Consistent marginals for the spin-(1, ½) Ising–Heisenberg bond-alternating chain

Each cell n ∈ ℤ has spins aₙ and bₙ of lengths 1 and ½ (ħ = 1), and

H = Σₙ [aₙ·bₙ + 0.75 bᶻₙaᶻₙ₊₁].

Bound the ground-state energy per cell, e, by requiring a cluster's density matrix to look translation invariant.

Gaps and percentages come from the printed, rounded numbers, unless stated otherwise.

On the consecutive sites a₁, b₁, a₂, sharing each term equally among its copies gives

K = a₁·b₁ + (3/4) bᶻ₁aᶻ₂,

whose translates add up to H. The sectors of K begin at −1 for total Sᶻ = ±½ (5 states), −(2 + √57)/8 ≈ −1.19373 for ±3/2 (3) and 0.875 for ±5/2 (1). So e ≥ −1.1938 (bounds are verified and rounded outwards). Averaged over translations, the true state has the same reduced density matrix (marginal) on a₁ and a₂, and minimizing ⟨K⟩ under that condition raises the bound to −1.15888. To see what matters, each row below requires one more operator to have the same mean on all its copies in the cluster. Each was picked for its gain and simplicity, from up to 13 tried at that step.

operator | copies' means in the previous optimal density matrix | e ≥ | part of the full gain so far
(aᶻₙ)² | 0.83, 1.00 | −1.15888 | 100%

The multipliers of these conditions add terms that cancel between translates. Rounded, they give the certificate

K′ = a₁·b₁ + 0.75 bᶻ₁aᶻ₂ − 0.22 (aᶻ₁)² + 0.22 (aᶻ₂)².

On |1, ½, 0⟩, |1, −½, 1⟩, |0, ½, 1⟩ the matrix is [[0.28, 0, 0], [0, −0.875, 0.5√2], [0, 0.5√2, 0.595]]. The sectors of K′ begin at −1.153 for total Sᶻ = ±½, −1.15991 for ±3/2 and 0.875 for ±5/2. So e ≥ −1.1600. The last row's −1.15888 uses the multipliers before rounding, in a separate certificate.

On b₁…b₃, equal shares give −1.21874, and equal marginals on b₁a₂b₂ and b₂a₃b₃ give −1.15586.

operator | copies' means in the previous optimal density matrix | e ≥ | part of the full gain so far | lost if only this row is dropped (from unrounded values)
bᶻₙaᶻₙ₊₁ | −0.43, −0.27 | −1.16646 | 83% | 41%
aₙ·bₙ | −0.900, −0.964 | −1.15888 | 95% | 16%
bᶻₙbᶻₙ₊₁ | 0.123, 0.133 | −1.15598 | 99.8% | 5%

Rounded, the multipliers of these conditions give

K″ = 0.8 a₂·b₂ + 0.2 a₃·b₃ − 0.2 bᶻ₁aᶻ₂ + 0.95 bᶻ₂aᶻ₃ − 0.5 bᶻ₁bᶻ₂ + 0.5 bᶻ₂bᶻ₃.

The sectors of K″ begin at −1.15620 for total Sᶻ = ±½, −1.15693 for ±3/2, −1.070 for ±5/2 and 0.875 for ±7/2. So e ≥ −1.15693. The last row's −1.15598 uses the multipliers before rounding, and the full −1.15586 uses all the conditions, in separate certificates.

Matrix-product states of bond dimension χ give e ≤ −1.155665 (χ = 2) and −1.155669 (χ = 4 to 32). The best product state found has −0.875000, so the correlation energy is about 0.280669. The table's three lower bounds impose no condition, equal means for the terms of H, and equal marginals. The gap from the third to −1.155669 is given relative to the correlation energy.

best cluster tried of each length | states | no condition | terms of H | marginals | gap | time
a₁b₁a₂ | 18 | −1.1938 | −1.1938 | −1.15888 | 1.1% | 0.04 s
a₁…b₂ | 36 | −1.16646 | −1.15888 | −1.15888 | 1.1% | 0.06 s
b₁…b₃ | 72 | −1.21874 | −1.15888 | −1.15586 | 0.068% | 0.08 s
a₁…b₃ | 216 | −1.166 | −1.1568 | −1.15586 | 0.068% | 0.2 s
b₁…b₄ | 432 | −1.199 | −1.1568 | −1.155684 | 0.0053% | 0.4 s

Hence −1.155684 ≤ e ≤ −1.155669. The lower bound comes from the marginals on b₁…b₄, by a separate certificate that is not printed. On b₁…b₄, operators outside H close 99% of the gap left at −1.1568.

uncertified mean | optimum on 3 spins | on 7 | trial state
aₙ·bₙ | −0.931 | −0.930 | −0.930
bᶻₙaᶻₙ₊₁ | −0.303 | −0.301 | −0.301
(aᶻₙ)² | 0.840 | 0.847 | 0.847

With coefficient g on O = bᶻₙaᶻₙ₊₁, equal marginals within b₁…b₄ and freshly optimized trial states with χ ≤ 16 give:

g | e ≥ | e ≤ | product state | gap | ⟨O⟩ at the optimum | in the trial state
0.375 | −1.059564 | −1.059560 | −0.687500 | 0.0011% | −0.208 | −0.208
0.75 | −1.155684 | −1.155669 | −0.875000 | 0.0053% | −0.301 | −0.301
1.125 | −1.281848 | −1.281834 | −1.062500 | 0.0064% | −0.367 | −0.367
1.5 | −1.428030 | −1.428021 | −1.250000 | 0.0051% | −0.409 | −0.409
2.25 | −1.753081 | −1.753078 | −1.625000 | 0.0023% | −0.452 | −0.452